Ten spin-polarized electrons in a two-dimensional parabolic dot

N = 10 spin-polarized electrons have H = Σ½(pᵢ² + rᵢ²) + ΣV(rᵢⱼ) on ℝ², in oscillator units, with V = 0.25/r for each of 45 pair distances r. The ratio of the oscillator length to the effective Bohr radius is thus 0.25. E is the ground-state energy.

Bounds are rounded outwards (lower ones down, upper ones up), and the constants in the Onsager bound in the safe direction. Gaps come from the printed numbers.

Filling shells gives 1 × 1 + 2 × 2 + 3 × 3 + 4 × 4 = 30 for V = 0, of which 29 is internal. Keeping fractions x of the internal kinetic energy and y of the trap leaves 29√(xy).

Tangent: convexity in r² gives 1/r ≥ 3/(2 × 2.65) − r²/(2 × 2.65³). Over 45 pairs that uses 10 × 0.25/2.65³ = 0.13434 of the trap, so E ≥ 1 + 29√0.86566 + 16.875/2.65, at least 34.34.

Pairs: give them 0.02 of the kinetic energy and 0.16 of the trap, as 0.04p²/10 + 0.16r²/20 + 0.25/r each. Its levels are certified to be at least 0.1604 in odd states. So E ≥ 1 + 29√(0.98 × 0.84) + 45 × 0.1604 ≥ 34.52. Giving them everything, as Hall and Post do, yields 25.63.

Onsager: centre a countercharge 10 on the centre of mass, ρ = 0, with surface density ∝ √(3.55² − ρ²). In the plane its potential is at least 7.5π(1 − ρ²/25.205)/3.55, and its self-energy is 30π/3.55. Spreading each electron on a sphere of radius 3.55/√30 costs at most √30/3.55. As field energy is positive, ΣV + 0.13167 × ½Σρᵢ² ≥ 0.25 × (39.823 − 15.429) up to rounding, so E ≥ 1 + 29√0.86833 + 6.098, at least 34.12.

From above, take the closed-shell determinant at internal frequency Ω. By relative quanta q, with 1/r in units of √(πΩ/2):
q | pairs | ⟨1/r⟩ | product
1 | 185/8 | 1/2 | 11.563
3 | 65/4 | 3/8 | 6.094
5 | 45/8 | 5/16 | 1.758
The sum is 19.415, so the energy is 1 + 14.5(Ω + 1/Ω) + 6.083√Ω, and Ω = 0.91 gives E ≤ 35.94.

Relative to the shift 35.94 − 30, the gaps are 27% for the tangent, 24% for pairs and 31% for Onsager, so 34.52 ≤ E ≤ 35.94.

For other N:
N | free | tangent point | tangent bound | radius | Onsager | Ω | upper
5 | 11 | 2.3 | 12.10 | 3.4 | 11.79 | 0.93 | 12.45
9 | 26 | 2.6 | 29.53 | 3.55 | 29.24 | 0.91 | 30.81
11 | 35 | 2.7 | 40.17 | 3.65 | 40.04 | 0.9 | 42.13
20 | 85 | 3.1 | 100.61 | 4 | 102.53 | 0.88 | 107.26